Error bounds on the C2–O6 π bond order in maleimide

Maleimide, C₄H₃NO₂, is the planar ring NH–C(O)–CH–CH–C(O), numbered 1 to 5 in that order, with O6 on C2 and O7 on C5. The ring atoms lie on a circle in the yz plane, with z pointing from its centre to N1 and numbers increasing from +z towards +y, and outside bonds are radial. Its bonds, and their symmetric copies, are N1–C2 = 1.40, C2–C3 = 1.50, C3–C4 = 1.35, C2–O6 = 1.21, N–H = 1.01 and C–H = 1.09 Å. Ĥ is the Coulomb Hamiltonian of 8 π electrons (42 more are frozen) in 7 orbitals: π₁² π₂² π₃² π₄² of Hartree–Fock (RHF) in cc-pVDZ, and the 3 virtual π combinations closest to the STO-3G space. Its rounded integrals define a finite-basis problem, not the continuum one. Energies are in mEh, with totals counted from E(RHF) = −357.433 Eh. The Fock levels are π₁ −644 (30% on N1), π₂ −551 (31% each on O6 and O7), π₃ −433 (54% on N1), π₄ −422 (42% each on C3 and C4), π₅ 111 (21% each on C3 and C4), π₆ 313 (30% each on C2 and C5) and π₇ 340 (28% each on C3 and C4). Percentages are uncertified weights of orbitals on atoms and, below, of vectors in excitations i → a of the RHF determinant (only the largest are listed).

ψ is the lowest of 254 ¹A₁ states (in C₂v), and A is the C2–O6 π bond order, ½(u†v + v†u) summed over spin, for their atomic p_x orbitals u and v, averaged over its C₂v images. Operators are projected on these states. Atomic orbitals are the valence STO-3G functions, projected on the active orbitals and Löwdin-orthogonalized. Enclose ⟨A⟩ in ψ from the means E, a and standard deviations σ, Δ of Ĥ, A in trial states φ: the normalized Møller–Plesset wavefunctions through a given order. A sharp floor under the second level may be used. Bounds are rounded outwards. Widths are taken from the printed bounds; other table entries, intermediate steps and diagnostics use unrounded values.

As an exception, ratios quoted in the text come from the printed numbers. Bounds on sin θ are rounded up, and the worst-case cos θ down.

The one-electron matrix of A has the rounded eigenvalues −0.25 (×2), 0 (×3), 0.25 (×2). Filling the unrounded ones from either end with 4 pairs gives A₋ = −1 ≤ A ≤ A₊ = 1. Shell by shell, RHF gives 2×0.1426 (π₁) + 2×0.2376 (π₂) + 2×0.0298 (π₃) + 2×0.0082 (π₄) ≈ 0.84. The determinant's Δ² = 2×0.117² (π₃ → π₆) + 2×0.0665² (π₄ → π₆) + 2×0.0643² (π₂ → π₇) + 2×0.0344² (π₂ → π₅) + … ≈ 0.217², and its σ² = 257² is 9.4% π₁ π₂ → π₅ π₆, 8.2% π₄² → π₅ π₇ and 7.6% π₂ π₃ → π₅ π₆. The second ¹A₁ level (33% π₂ → π₅), rounded down, is β = 297. A verified Cholesky factorization of Ĥ − β plus a rank-one term proves that only ψ lies below it (this step needs the whole matrix, and is not timed below).

Write ψ = φ cos θ + χ sin θ, with χ ⊥ φ. Any admixture of levels above β adds to the spread of φ's energy, so (Temple, Eckart) tan θ ≤ σ/(β − E), which for order 1 is 107.9/(297 + 60.5): at worst, sin θ = 0.289 and cos θ = 0.9573. If B ⪰ 0 has mean b in φ, Cauchy–Schwarz gives ⟨B⟩ ≥ ⟨ψ|B|φ⟩²/b ≥ (b cos θ − Δ sin θ)²/b for a positive bracket (Weinhold). Here a = 0.821 and Δ = 0.2319. For B = A + 1 the bracket is 1.821×0.9573 − 0.2319×0.289 = 1.676, so ⟨A⟩ ≥ −1 + 1.676²/1.821 ≈ 0.54. For B = 1 − A the bracket is 0.179×0.9573 − 0.2319×0.289 = 0.104, so ⟨A⟩ ≤ 1 − 0.104²/0.179 ≈ 0.94.

The same steps for each trial state, with the milliseconds taken to find it, give:
φ | dimension | ms | E | σ | a | Δ | sin θ ≤ | lower | upper
RHF | 1 | <0.1 | 0.0 | 257 | 0.837 | 0.217 | 0.654 | −0.16 | A₊
order 1 | 49 | 0.2 | −60.5 | 108 | 0.821 | 0.232 | 0.289 | 0.54 | 0.94
order 2 | 218 | 0.2 | −71.8 | 53.7 | 0.814 | 0.249 | 0.144 | 0.70 | 0.89
order 3 | 254 | 0.3 | −74.4 | 28.6 | 0.811 | 0.259 | 0.0768 | 0.760 | 0.850
order 4 | 254 | 0.3 | −75.0 | 15.4 | 0.809 | 0.263 | 0.0414 | 0.784 | 0.831
order 6 | 254 | 0.4 | −75.2 | 4.20 | 0.808 | 0.266 | 0.0113 | 0.801 | 0.815
order 8 | 254 | 0.5 | −75.3 | 1.04 | 0.8080 | 0.267 | 0.00280 | 0.8065 | 0.8096

The RHF value, 0.83662, is first excluded by order 4, and order 8 proves that correlation in this space lowers ⟨A⟩ by 0.0270 to 0.0302. The width at order 8 is 11% of 0.0286, the distance from RHF's 0.8366 to the uncertified true 0.8080.

Diagonalization (uncertified) gives E₀ = −75.26 and ⟨A⟩ = 0.80799, and locates the slack. For some of the trial states, the table compares the bound on sin θ that an exact E₀ would allow with the true value, and then shows what the error χ is made of and how much it changes ⟨A⟩:
φ | E − E₀ | Eckart's √((E − E₀)/(β − E₀)) | true sin θ | χ | unsigned cosine of χ and (A − a)φ | linear term, sin 2θ ⟨χ, Aφ⟩ | ⟨A⟩ − a
order 1 | 15 | 0.20 | 0.14 | 68% doubles | 0.021 | −0.0014 | −0.013
order 2 | 3.5 | 0.097 | 0.072 | 53% doubles | 0.074 | −0.0026 | −0.0056
order 3 | 0.89 | 0.049 | 0.035 | 43% doubles | 0.099 | −0.0018 | −0.0026
order 4 | 0.23 | 0.025 | 0.017 | 38% doubles | 0.11 | −0.00097 | −0.0012
order 6 | 0.016 | 0.0065 | 0.0043 | 39% doubles | 0.098 | −0.00022 | −0.00024

At order 2, the bound on sin θ is 2.0 times the truth: it allows for an error only 372 above E₀, while the root-mean-square excitation is 752. For order 2, (A − a)φ is 54% singles and χ mainly doubles, and taking the two as parallel overstates the linear term 14-fold.

With order 8's sin θ ≤ 0.00280, the same quantity at some other places (* averaged over equivalent places) is bounded too:
place | range | RHF | a | Δ | lower | upper
N1–C2* | [−0.71, 0.71] | 0.4029 | 0.3953 | 0.302 | 0.3935 | 0.3970
C2–C3* | [−1, 1] | 0.2367 | 0.2311 | 0.345 | 0.2291 | 0.2330
C3–C4 | [−1, 1] | 0.9385 | 0.8741 | 0.389 | 0.8718 | 0.8763

This proves the order C2–C3 < N1–C2 < C2–O6 < C3–C4.